N-representability conditions beyond T1 and T2: 6 electrons in 6 orbitals of SiC at 2.15 Å

SiC, with its nuclei 2.15 Å apart along z. We keep 6 electrons in 6 localized ROHF/cc-pVTZ orbitals of the triplet, and freeze the other 14. Filled in the mean field: 1 = σ(Si–C), 2 = πx(Si–C). Half filled: 3 = σ′(Si–C), 4 = py(C). Empty: 5 = py(Si), 6 = πx*(Si–C).

H = Σ h_pq E_pq + ½ Σ (pq|rs)(E_pq E_rs − δ_qr E_ps), where E_pq = a_p†a_q + b_p†b_q, and a and b annihilate up and down electrons. Our bounds are for this finite model, defined by these rounded integrals, with h_pq = h_qp, (pq|rs) = (qp|rs) = (rs|pq) and all others zero. All energies are in millihartree.
h11 = −2811, h22 = −1839, h33 = −2347, h44 = −2381, h55 = −1521, h66 = −2085, h13 = 19, h26 = 448, h45 = 190
(11|11) = 550, (11|22) = 340, (11|33) = 482, (11|44) = 512, (11|55) = 263, (11|66) = 444, (22|22) = 316, (22|33) = 310, (22|44) = 312, (22|55) = 286, (22|66) = 330, (33|33) = 492, (33|44) = 453, (33|55) = 256, (33|66) = 403, (44|44) = 524, (44|55) = 252, (44|66) = 412, (55|55) = 361, (55|66) = 272, (66|66) = 416
(12|12) = 40, (13|13) = 99, (14|14) = 99, (15|15) = 9, (16|16) = 67, (23|23) = 12, (24|24) = 11, (25|25) = 12, (26|26) = 106, (34|34) = 28, (35|35) = 8, (36|36) = 23, (45|45) = 34, (46|46) = 18, (56|56) = 9
(11|13) = 5, (11|26) = −133, (11|45) = −71, (22|13) = 26, (22|26) = −12, (22|45) = −7, (33|13) = −46, (33|26) = −106, (33|45) = −61, (44|13) = −27, (44|26) = −124, (44|45) = −80, (55|13) = 39, (55|26) = 40, (55|45) = 27, (66|13) = −15, (66|26) = −88, (66|45) = −45
(12|16) = −48, (12|23) = 1, (12|36) = 13, (13|26) = 36, (13|45) = 27, (14|15) = −23, (14|34) = −19, (14|35) = 14, (15|34) = 9, (15|35) = −1, (16|23) = 7, (16|36) = −20, (23|36) = −10, (24|25) = 2, (24|46) = −12, (24|56) = 6, (25|46) = 5, (25|56) = 8, (26|45) = 47, (34|35) = −7, (46|56) = −4

We want a narrow window on the energy E of the lowest triplet. What should we reach for if even the three-index conditions T1 and T2 aren't enough? The variational 2-RDM (two-electron reduced density matrix) lower bound, or bootstrap, is a semidefinite program. Its unknowns are the one- and two-body moments (expectation values), and it minimizes ⟨H⟩ under conditions that the true state meets. The moments that it finds, the minimizer, need not be those of any state. They can be taken real, and averaged over spin rotations and the changes of orbitals' signs that leave H unchanged. For an open shell, averaging over rotations makes the program smaller but the bound weaker. We start with the sum rules ⟨N⟩ = 6, ⟨E_pq N⟩ = 6⟨E_pq⟩ and ⟨S²⟩ = 2, and with ⟨O†O⟩ ≥ 0 for every O that removes two electrons (the P condition), adds two (Q) or moves one (G). Once we have added the three-index conditions, we set a target for the gap. At each step we try several further conditions, and keep the cheapest that meets the target, or else the cheapest that gains at least half as much as the best.

For orbital 1, say, n1 = E11, m1 = 2 − n1, q1 = n1 − 1, S1 is its spin, and z1, s1 and d1 project on zero, single and double occupation. A configuration lists the number of electrons in each orbital. The upper bound comes from a trial state, here the lowest triplet eigenvector, at −8509.751. Its main configurations, with their weights rounded down, are 211110 48.5%, 211200 34.6%, 201111 13.8%, 201201 0.82%, 201021 0.50%, 102111 0.41%. Numbers are computed in floating point unless they are called proved. Proved bounds are rounded outwards. Unproved energies and gains can be off by 1 in their last digit, as we round them so that they add up. Working uses the printed numbers, an expectation value given without working uses the unrounded moments, and a 0 may be a small number rounded.

P, Q and G give −8540.119, which leaves a gap of 30.368. We show a few of the moments, rounded, in units of 10⁻³. We mostly pick ones that differ a lot from the trial state's, or that a test below depends on.
moment | meaning | trial state | minimizer
q2 | excess electrons in πx(Si–C) | −157 | 232
q3 | excess electrons in σ′(Si–C) | 8 | 50
q4 | excess electrons in py(C) | 352 | 82
q2n6 | excess electrons in πx(Si–C) times electrons in πx*(Si–C) | −157 | −192
q3n6 | excess electrons in σ′(Si–C) times electrons in πx*(Si–C) | 5 | −64
E62 | an electron from πx(Si–C) to πx*(Si–C) | −310 | −224
E62² | a pair from πx(Si–C) to πx*(Si–C) | 0 | −225
Against the trial state, the minimizer changes the terms of H that move no electrons by +7.05. Among the others, it saves most on moving an electron from πx(Si–C) to πx*(Si–C) (−41.78), then a pair from πx(Si–C) to πx*(Si–C) (−23.84).

Erdahl's T1 condition is ⟨O†O + OO†⟩ ≥ 0 for any sum O of products of three annihilators. The three-body terms cancel. T2 is like T1, but for products of a creator followed by two annihilators. The negative eigenvalues of the whole T1 matrix, over spin orbitals, add up to −1084 in those units, with most weight on products of the orbitals 345 (10%), 226 (10%), 445 (8%) and 336 (7%). Those of T2 add up to −2708, led by 6†45 (4%), 6†46 (4%), 6†26 (3%) and 6†36 (3%).

To find the numbered tests, we scan thousands of simple inequalities at the minimizer, and pick a few that it breaks, favouring short ones with a large estimated gain.

(1) An odd number of electrons in σ(Si–C) and πx*(Si–C) leaves a net spin. With Y = m1 − 2 q3 − n6 + 1 and T = S1 − S6, Y + 2Tz is odd, so its square is at least 1, and averaging over rotations gives 3Y² + 4T² ≥ 3.
⟨Y²⟩ = ⟨5 + 3 m1 − 4 q3 − n6 + 2 z1 − 4 s3 + 2 d6 − 4 m1q3 − 2 m1n6 + 4 q3n6⟩ = 5000 + 3(44) − 4(50) − 238 + 2(18) − 4(950) + 2(50) − 4(10) − 2(70) + 4(−64) = 594
⟨T²⟩ = ⟨¾ s1 + ¾ s6 − 2 S1·S6⟩ = ¾(9) + ¾(138) − 2(−1) ≈ 112
⟨3Y² + 4T² − 3⟩ = 3(594) + 4(112) − 3000 = −770, which is impossible. The trial state gives 107.

(2) X = q2 + n6, the electrons in πx(Si–C) and πx*(Si–C) less 1, takes integer values, so X² ≥ X.
⟨X⟩ = ⟨q2 + n6⟩ = 232 + 238 = 470
⟨X²⟩ = ⟨1 + n6 − s2 + 2 d6 + 2 q2n6⟩ = 1000 + 238 − 647 + 2(50) + 2(−192) = 307
⟨½X(X − 1)⟩ = ½(307) − ½(470) = −81.5, which is impossible. The trial state gives 5.6.

T2′ extends T2 by letting each of its two squares add its own single annihilators, on any of the same orbitals, to O.
Adding all of T1, which costs 2695, leaves 21.525. Adding all of T2′ as well, which costs 30201, leaves 10.691.

Step 1. Together they give −8520.442, which leaves a gap of 10.691. We set a target of 1. The unit is now 10⁻⁴.
moment | meaning | trial state | minimizer
q2 | excess electrons in πx(Si–C) | −1569 | 2230
q4 | excess electrons in py(C) | 3517 | 850
s4 | py(C) singly occupied | 6311 | 7146
q4n5 | excess electrons in py(C) times electrons in py(Si) | −130 | −1356
E62 | an electron from πx(Si–C) to πx*(Si–C) | −3104 | −2322
Against the trial state, the minimizer changes the terms of H that move no electrons by −5.28. Among the others, it saves most on moving an electron from πx(Si–C) to πx*(Si–C) (−26.56), then a pair from πx(Si–C) to πx*(Si–C) (−24.82).

(3) X = q4 + n5, the electrons in py(C) and py(Si) less 1, takes integer values, so X² ≥ X.
⟨X⟩ = ⟨q4 + n5⟩ = 850 + 4519 = 5369
⟨X²⟩ = ⟨1 + n5 − s4 + 2 d5 + 2 q4n5⟩ = 10000 + 4519 − 7146 + 2(25) + 2(−1356) = 4711
⟨½X(X − 1)⟩ = ½(4711) − ½(5369) = −329, which is impossible. The trial state gives 49.

We can ask that a few orbitals have a positive reduced density matrix, with only the electron numbers and spins that the other orbitals can complete. Its higher moments are new unknowns, shared with any other condition on those orbitals. Three-positivity is ⟨O†O⟩ ≥ 0 for every O with terms of degree one and three, with the three-body moments as new unknowns.
A condition's cost is its number of Lagrange multipliers: one for an equation or inequality, and r(r + 1)/2 for each spin block with r rows, which makes 2034 for P, Q and G. Its least eigenvalue is that of its matrix at the current minimizer, in the moments' units, with a row for each distinct product of operators. Its gain is the rise in the bound when we add it and solve again. A density matrix has a row for each allowed state. Higher moments are chosen to make the least eigenvalue as large as possible, even where kept conditions share them.
To search for good orbitals for a type and size of condition, we find its least eigenvalue on up to 20 sets, and try those where it is lowest. Other candidates may just take the orbitals of a numbered test.
condition | cost | least eigenvalue | gain
(3) for every choice of orbitals | 15 | – | 0.393
density matrix of {1,2,6} | 103 | −14 | 0.387
density matrix of {1,2,3,6} | 813 | −5.0 | 0.944
density matrix of {1,2,4,6} | 813 | −4.9 | 0.514
density matrix of {1,2,5,6} | 813 | −4.9 | 0.615
density matrices of all triples | 2060 | −14 | 0.791
three-positivity on {2,4,5,6} | 5732 | −74 | 4.919
three-positivity on {1,2,4,5,6} | 21330 | −81 | 5.089
three-positivity on {2,3,4,5,6} | 21330 | −102 | 5.376
We keep three-positivity on {2,4,5,6}, and the gap falls to 5.772.

Step 2.
moment | meaning | trial state | minimizer
q2 | excess electrons in πx(Si–C) | −1569 | 2359
s2 | πx(Si–C) singly occupied | 8386 | 5381
q2n6 | excess electrons in πx(Si–C) times electrons in πx*(Si–C) | −1569 | −1536
E62 | an electron from πx(Si–C) to πx*(Si–C) | −3104 | −2497
E62² | a pair from πx(Si–C) to πx*(Si–C) | 0 | −2072

(4) X = q2 + n6, the electrons in πx(Si–C) and πx*(Si–C) less 1, takes integer values, so X² ≥ X.
⟨X⟩ = ⟨q2 + n6⟩ = 2359 + 2277 = 4636
⟨X²⟩ = ⟨1 + n6 − s2 + 2 d6 + 2 q2n6⟩ = 10000 + 2277 − 5381 + 2(344) + 2(−1536) = 4512
⟨½X(X − 1)⟩ = ½(4512) − ½(4636) = −62, which is impossible. The trial state gives 56.

The Brillouin conditions are ⟨[H, E_pq]⟩ = 0, which holds in any eigenstate.
condition | cost | least eigenvalue | gain
Brillouin conditions | 15 | – | 0.000
(4) for every choice of orbitals | 15 | – | 0.060
density matrix of {1,2,6} | 103 | −3.6 | 0.097
density matrix of {1,2,3,6} | 813 | −1.7 | 0.615
density matrix of {1,3,4,5} | 813 | −1.5 | 0.619
density matrix of {2,4,5,6} | 813 | −1.4 | 2.604
three-positivity on {1,2,3,6} | 5732 | −6.0 | 0.189
three-positivity on {1,2,3,5,6} | 21330 | −6.5 | 0.230
three-positivity on {2,3,4,5,6} | 21330 | −9.3 | 0.457
The last addition has cut the gain of three-positivity on {2,3,4,5,6} from 5.376 to 0.457. We keep the density matrix of {2,4,5,6}, and the gap falls to 3.168.

Step 3.
moment | meaning | trial state | minimizer
q2 | excess electrons in πx(Si–C) | −1569 | 2425
s2 | πx(Si–C) singly occupied | 8386 | 5324
S4·S5 | spin correlation of py(C) and py(Si) | −4037 | −2179
E62 | an electron from πx(Si–C) to πx*(Si–C) | −3104 | −2635
E62² | a pair from πx(Si–C) to πx*(Si–C) | 0 | −1955

condition | cost | least eigenvalue | gain
density matrix of {2,3,6} | 103 | −1.8 | 0.054
density matrix of {1,2,3,6} | 813 | −0.92 | 0.380
density matrix of {1,3,4,5} | 813 | −0.79 | 0.408
density matrix of {2,3,5,6} | 813 | −0.57 | 0.080
three-positivity on {1,2,3,6} | 5732 | −4.1 | 0.143
three-positivity on {1,2,3,4,6} | 21330 | −4.4 | 0.213
three-positivity on {1,2,3,5,6} | 21330 | −4.2 | 0.164
We keep the density matrix of {1,3,4,5}, and the gap falls to 2.760.

Step 4.
moment | meaning | trial state | minimizer
q2 | excess electrons in πx(Si–C) | −1569 | 2283
s2 | πx(Si–C) singly occupied | 8386 | 5397
S4·S5 | spin correlation of py(C) and py(Si) | −4037 | −2247
E62 | an electron from πx(Si–C) to πx*(Si–C) | −3104 | −2627
E62² | a pair from πx(Si–C) to πx*(Si–C) | 0 | −1900
Against the trial state, the minimizer changes the terms of H that move no electrons by −13.69. Among the others, it saves most on moving a pair from πx(Si–C) to πx*(Si–C) (−20.14), then an electron from πx(Si–C) to πx*(Si–C) (−12.32).

condition | cost | least eigenvalue | gain
density matrix of {2,3,6} | 103 | −3.3 | 0.084
density matrix of {1,2,3,6} | 813 | −1.4 | 0.414
density matrix of {2,3,4,6} | 813 | −0.98 | 0.126
density matrix of {2,3,5,6} | 813 | −0.99 | 0.122
three-positivity on {1,2,3,6} | 5732 | −8.2 | 0.172
three-positivity on {1,2,3,4,6} | 21330 | −8.3 | 0.239
three-positivity on {1,2,3,5,6} | 21330 | −8.2 | 0.215
The last addition has raised the gain of the density matrix of {2,3,5,6} from 0.080 to 0.122. We keep the density matrix of {1,2,3,6}, and the gap falls to 2.346.

We stop here, at our limit of four steps.

These four additions cost 8171, and fall short of the target. Leaving out each addition in turn would lose 0.000, 2.267, 0.442 and 0.414. With our additions but without T2′, the gap would be 5.045. For the member of the multiplet with Sz = S, which S₊ annihilates, instead of the average over rotations, P, Q, G, T1 and T2′ alone would leave 3.884.

For the conditions that we kept, the Lagrange multipliers write H as a constant plus terms with nonnegative expectation values (a sum-of-squares certificate, too long to print). Rounding them and the trial state, checking in exact arithmetic and rounding the result outwards proves −8512.098 ≤ E ≤ −8509.751.
Evaluating the certificate in the trial state shows where the remaining gap is, rounded so as to add up: 0.059 in P, 0.015 in Q, 1.234 in all of T2′, 0.739 in the density matrix of {2,4,5,6}, 0.203 in the density matrix of {1,3,4,5} and 0.096 in the density matrix of {1,2,3,6}. The other conditions have under 0.001 each.